Ising model on the bcc lattice, with J₁, J₄, J₅ and J₆

The infinite bcc lattice consists of the integer points (x, y, z) with all three coordinates even or all odd, with metric R² = x² + y² + z². Each site has a spin σ = ±1, and H = Σ J σᵢσⱼ, counting each pair once, with couplings labelled by symmetry class.

class | R² | example | pairs per site
1 | 3 | (0,0,0) to (1,1,1) | 4
4 | 11 | (0,0,0) to (3,1,1) | 12
5 | 12 | (0,0,0) to (2,2,2) | 4
6 | 16 | (0,0,0) to (4,0,0) | 3

Bound the ground-state energy per site, E₀, for (J₁, J₄, J₅, J₆) = (5, −2, 1, −5), (−20, 2, 7, 1), (8, −1, 5, −4), (2, 1, −1, 1), (10, −2, 1, 1) and (3, −2, 2, 1).

With spatial averages C = ⟨σᵢσⱼ⟩, the energy per site is E = 4J₁C₁ + 12J₄C₄ + 4J₅C₅ + 3J₆C₆. An inequality that holds in every state of a small cluster can be averaged over all the cluster's symmetry images. That makes it a linear constraint on these moments in any configuration, periodic or not. Below, a, b, c, … are the values on a cluster's sites, in order, and brackets give the classes of their pairs. Each step adds a constraint that the last optimum violates, and minimizes E again. The steps were picked from a wider search, with the final certificate known.

For (5, −2, 1, −5), E = 20C₁ − 24C₄ + 4C₅ − 15C₆. Term by term, E ≥ −63 at the moments (C₁, C₄, C₅, C₆) = (−1, 1, −1, 1).
On the triangle a (0,0,0), b (4,0,0), c (1,1,1) [ac in class 1; bc in 4; ab in 6], ⟨(a−b+c)²⟩ = 3 + 2C₁ − 2C₄ − 2C₆ ≥ 1, as the sum is odd, so L₁ = 1 + C₁ − C₄ − C₆ ≥ 0. It was −2 at the last optimum; now linear programming gives E ≥ −33 at (−1, 1, −1, −1).
On the triangle a (1,3,−1), b (0,0,0), c (3,1,1) [ab, bc in 4; ac in 5], (a−b+c)² ≥ 1 gives L₂ = 1 − 2C₄ + C₅ ≥ 0. It was −2; now E ≥ −25 at (−1, 1, 1, −1).
On (−2,0,0), (1,1,1), (0,2,2) [bc in 1; ab in 4; ac in 5], (b+c−a)² ≥ 1 gives L₃ = 1 + C₁ − C₄ − C₅ ≥ 0. It was −2; now E ≥ −73/3 at (−1, 1/3, −1/3, −1/3).
On (0,0,0), (1,1,1), (2,2,2) [ab, bc in 1; ac in 5], (a+b+c)² ≥ 1 gives L₄ = 1 + 2C₁ + C₅ ≥ 0. It was −4/3; now E ≥ −22 at (−1/2, 1/2, 0, 0).
On a (−1,−1,−1), b (−2,0,0), c (2,0,0), d (0,2,0), e (1,1,1) [ab, ce, de in 1; bd, cd in a further class 3, with R² = 8; ac, ad, be in 4; ae in 5; bc in 6], ⟨(c+d+e−a−b)²⟩ = 5 + 6C₁ − 6C₄ − 2C₅ − 2C₆ ≥ 1, so L₅ = 2 + 3C₁ − 3C₄ − C₅ − C₆ ≥ 0. It was −1; now E ≥ −21 at (−1/3, 1/3, −1/3, 1/3).
On a (2,0,−2), b (1,−1,−1), c (0,−2,0), d (0,2,0), e (−1,1,1), f (3,1,1), g (2,0,2), add these lines, whose means follow the arrows:
  ab + bc + de + fg → 4C₁
  −(af + bd + bg + ce + df + eg) → −6C₄
  ac → C₅
  −(ag + cd + ef) → −3C₆
Over 2⁷ states the least sum is −4, so L₆ = 4 + 4C₁ − 6C₄ + C₅ − 3C₆ ≥ 0. It was −2/3; now E ≥ −19 at (−3/7, 1/7, −1/7, 3/7).
The certificate is E + 19 = 6L₁ + L₄ + 3L₆, in which no term is negative. From above, a search of periodic cells suggests σ = −1 only where z ≡ 0 mod 3 (3-site cell, C11b order). Per cell 8 of 12, 16 of 36, 8 of 12 and 2 of 9 pairs are antiparallel, and the moments are (−1/3, 1/9, −1/3, 5/9), so E₀ = −19.
Relative to the ordering energy (a uniformly random configuration’s energy minus this one’s), 19, the gap went 232%, 74%, 32%, 28%, 16%, 11%, 0, and dropping one constraint reopens it to 11% (L₁), 11% (L₄) or 11% (L₆). The simpler choice of σ = +1 everywhere has moments (1, 1, 1, 1), so the certificate's nonzero term is L₄ = 4, and it lies 4 above the lower bound.

For (−20, 2, 7, 1), E = −80C₁ + 24C₄ + 28C₅ + 3C₆. With L₁ to L₆, E ≥ −135 at (1, −1, −1, −1).
On the sites of L₄, (a−b+c)² ≥ 1 gives L₇ = 1 − 2C₁ + C₅ ≥ 0. It was −2; now E ≥ −79 at (1, −1, 1, −1).
On the sites of L₃, (a+b−c)² ≥ 1 gives L₈ = 1 − C₁ + C₄ − C₅ ≥ 0. It was −2; now E ≥ −63 at (1/3, −1, −1/3, −1).
On the sites of L₂, (a+b+c)² ≥ 1 gives L₉ = 1 + 2C₄ + C₅ ≥ 0. It was −4/3; now E ≥ −55 at (1/2, −1/2, 0, −1).
On a (1,−1,−1), b (0,2,0), c (2,2,0), d (−1,1,1), e (1,1,1), f (3,1,1), g (0,0,2), k (2,0,2), add:
  −(bd + cf + dg + fk) − 2(be + ce + eg + ek) → −12C₁
  2(ab + ac + ag + ak) + bf + cd + dk + fg → 12C₄
  2(bg + ck) − 4ae → 0, in class 3
Over 2⁸ states the least sum is −8, so L₁₀ = 2 − 3C₁ + 3C₄ ≥ 0. It was −1; now E ≥ −47 at (2/3, 0, 1/3, −1).
On (−2,0,0), (2,0,0), (0,2,2) [ac, bc in 5; ab in 6], (a+b−c)² ≥ 1 gives L₁₁ = 1 − 2C₅ + C₆ ≥ 0. It was −2/3, but (1/2, −1/6, 0, −1) still reaches −47.
On the sites of L₁₀, add:
  −2(be + ce + eg + ek) → −8C₁
  ab + ac + ag + ak → 4C₄
  bk + cg → 2C₅
  df → C₆
  bc + gk − (de + ef) → 0, in a further class 2, with R² = 4
  bg + ck − 2ae → 0, in class 3
Over 2⁸ states the least sum is −5, so L₁₂ = 5 − 8C₁ + 4C₄ + 2C₅ + C₆ ≥ 0. It was −2/3; now E ≥ −45 at (2/3, 0, 1/3, −1/3).
The certificate is E + 45 = 22L₇ + 4L₁₀ + 3L₁₂. Take σ = −1 only where x − z ≡ 0, 2 mod 8 (4-site cell). Per cell 4 of 16, 28 of 48, 8 of 16 and 8 of 12 pairs are antiparallel, and the moments are (1/2, −1/6, 0, −1/3), so E₀ = −45.
Relative to the ordering energy, 45, the gap went 200%, 76%, 40%, 22%, 4.4%, 4.4%, 0, and dropping one constraint reopens it to 44% (L₇), 8.9% (L₁₀) or 4.4% (L₁₂). The simpler choice of σ = +1 everywhere has moments (1, 1, 1, 1), so the certificate's nonzero terms are L₁₀ = 2 and L₁₂ = 4, and it lies 4·2 + 3·4 = 20 above the lower bound.

For (8, −1, 5, −4), E = 32C₁ − 12C₄ + 20C₅ − 12C₆. With L₁ to L₁₂, E ≥ −32 at (0, 0, −1, 1).
The certificate is E + 32 = 12L₄ + 2L₆ + 6(1 + C₅) + 6(1 − C₆). Take σ = −1 only where x + y + z ≡ 0, 1 mod 4 (4-site cell, B32 order). Per cell 8 of 16, 24 of 48, 16 of 16 and 0 of 12 pairs are antiparallel, which matches the optimum, so E₀ = −32.
Relative to the ordering energy, 32, dropping one constraint reopens the gap to 50% (L₄). Dropping just L₆ costs nothing. For general couplings the multipliers are 2J₁ + 4J₄ on L₄, −2J₄ on L₆, 4J₅ − 2J₁ − 2J₄ on (1 + C₅) and 6J₄ − 3J₆ on (1 − C₆). Varying J₄ alone, the proof holds for −2 ≤ J₄ ≤ 0.

For (2, 1, −1, 1), E = 8C₁ + 12C₄ − 4C₅ + 3C₆. With L₁ to L₁₂, E ≥ −21 at (−1, −1, 1, 1).
The certificate is E + 21 = 2L₄ + 3L₁₁ + 4(1 + C₁) + 12(1 + C₄). Take σ = −1 only where x ≡ 0 mod 2 (2-site cell, B2 order). Per cell 8 of 8, 24 of 24, 0 of 8 and 0 of 6 pairs are antiparallel, which matches the optimum, so E₀ = −21.
Relative to the ordering energy, 21, dropping one constraint reopens the gap to 29% (L₁₁). Dropping just L₄ costs nothing. As C₅ = 1 + L₄ − 2(1 + C₁), and C₅ ≤ 1 always, any configuration within ε of E₀ has 1 − (1/2)ε ≤ C₅ ≤ 1.

For (10, −2, 1, 1), E = 40C₁ − 24C₄ + 4C₅ + 3C₆. With L₁ to L₁₂, E ≥ −35 at (−1/2, 1/2, 0, −1).
On a (−1,−1,−1), b (2,0,0), c (0,2,0), d (1,1,1), e (0,0,2) [bd, cd, de in 1; bc, be, ce in 3; ab, ac, ae in 4; ad in 5], ⟨(b+c+d+e−a)²⟩ = 5 + 6C₁ − 6C₄ − 2C₅ + 6C₃ ≥ 1, so 2 + 3C₁ − 3C₄ − C₅ + 3C₃ ≥ 0. On a (1,1,−1), b (2,0,0), c (0,2,0), d (−1,−1,1), e (0,0,2) [ab, ac, de in 1; bc, be, ce in 3; ae, bd, cd in 4; ad in 5], ⟨(a+b+c−d−e)²⟩ = 5 + 6C₁ − 6C₄ − 2C₅ − 2C₃ ≥ 1, so 2 + 3C₁ − 3C₄ − C₅ − C₃ ≥ 0. Adding these two with weights 1 and 3 cancels C₃ and leaves 8 + 12C₁ − 12C₄ − 4C₅ ≥ 0, or L₁₃ = 2 + 3C₁ − 3C₄ − C₅ ≥ 0. It was −1; now E ≥ −28 at (−3/8, 3/8, −1/4, −1).
On the sites of L₁₀, add:
  2(be + ce + eg + ek) → 8C₁
  −(ab + ac + ag + ak) → −4C₄
  bk + cg → 2C₅
  df → C₆
  bc + gk − (de + ef) → 0, in class 2
  bg + ck − 2ae → 0, in class 3
Over 2⁸ states the least sum is −5, so L₁₄ = 5 + 8C₁ − 4C₄ + 2C₅ + C₆ ≥ 0. It was −1; now E ≥ −25 at (−3/5, 0, 1/5, −3/5).
The certificate is E + 25 = 2L₄ + 4L₁₃ + 3L₁₄. Take σ = −1 only where 3x − z ≡ 0, 2 mod 8 (4-site cell). Per cell 12 of 16, 20 of 48, 8 of 16 and 8 of 12 pairs are antiparallel, and the moments are (−1/2, 1/6, 0, −1/3), so E₀ = −25.
Relative to the ordering energy, 25, the gap went 40%, 12%, 0, and dropping one constraint reopens it to 4.0% (L₄), 6.9% (L₁₃) or 12% (L₁₄). The simpler choice of σ = −1 only where z ≡ 0 mod 3 (3-site cell, C11b order) has moments (−1/3, 1/9, −1/3, 5/9), so the certificate's nonzero terms are L₁₃ = 1 and L₁₄ = 16/9, and it lies 4·1 + 3·(16/9) = 28/3 above the lower bound.

For (3, −2, 2, 1), E = 12C₁ − 24C₄ + 8C₅ + 3C₆. With L₁ to L₁₄, E ≥ −88/5 at (−1/4, 9/20, −1/10, −1).
On a cluster of 17 sites, optimized weights (not listed), checked on all 2¹⁷ states, give L₁₅ = 98 + 89C₁ − 199C₄ + 40C₅ + 8C₆ ≥ 0. It was −129/5; now E ≥ −411/26 at (−25/104, 25/104, −27/52, −1).
On the sites of L₁₁, (a+b+c)² ≥ 1 gives L₁₆ = 1 + 2C₅ + C₆ ≥ 0. It was −27/26; now E ≥ −1473/103 at (−109/309, 91/309, 0, −1).
On a (−2,0,0), b (2,0,0), c (1,1,1), d (0,−2,2), e (0,2,2) [bc, ce in 1; ac, cd in 4; ad, ae, bd, be in 5; ab, de in 6], ⟨(a+b+c+d+e)²⟩ = 5 + 4C₁ + 4C₄ + 8C₅ + 4C₆ ≥ 1, so L₁₇ = 1 + C₁ + C₄ + 2C₅ + C₆ ≥ 0. It was −6/103; now E ≥ −57/4 at (−5/16, 5/16, 0, −1).
The certificate is E + 57/4 = (1/8)L₁₅ + (5/8)L₁₆ + (7/8)L₁₇ + (1/2)(1 + C₆). Take σ = −1 only at (0,−2,0), (0,0,0), (2,0,0), (2,2,0), (−1,1,1), (−1,3,1), (1,3,1), (0,−2,2), (−2,0,2), (0,0,2), (2,2,2), (1,−1,3), (1,1,3), (3,1,3), (−1,3,3), (1,1,5), with periods (4,4,0), (4,0,4), (0,4,4) (32-site cell). Per cell 84 of 128, 132 of 384, 64 of 128 and 96 of 96 pairs are antiparallel, which matches the optimum, so E₀ = −57/4.
Relative to the ordering energy, 57/4, the gap went 24%, 11%, 0.36%, 0, and dropping one constraint reopens it to 19% (L₁₅), 1.7% (L₁₆) or 0.36% (L₁₇). The simpler choice of σ = −1 only where 3x − z ≡ 0, 2 mod 8 (4-site cell) has moments (−1/2, 1/6, 0, −1/3), so the certificate's nonzero terms are L₁₅ = 53/3, L₁₆ = 2/3, L₁₇ = 1/3 and 1 + C₆ = 2/3, and it lies (1/8)·(53/3) + (5/8)·(2/3) + (7/8)·(1/3) + (1/2)·(2/3) = 13/4 above the lower bound.

The searches whose results were kept took 3 s.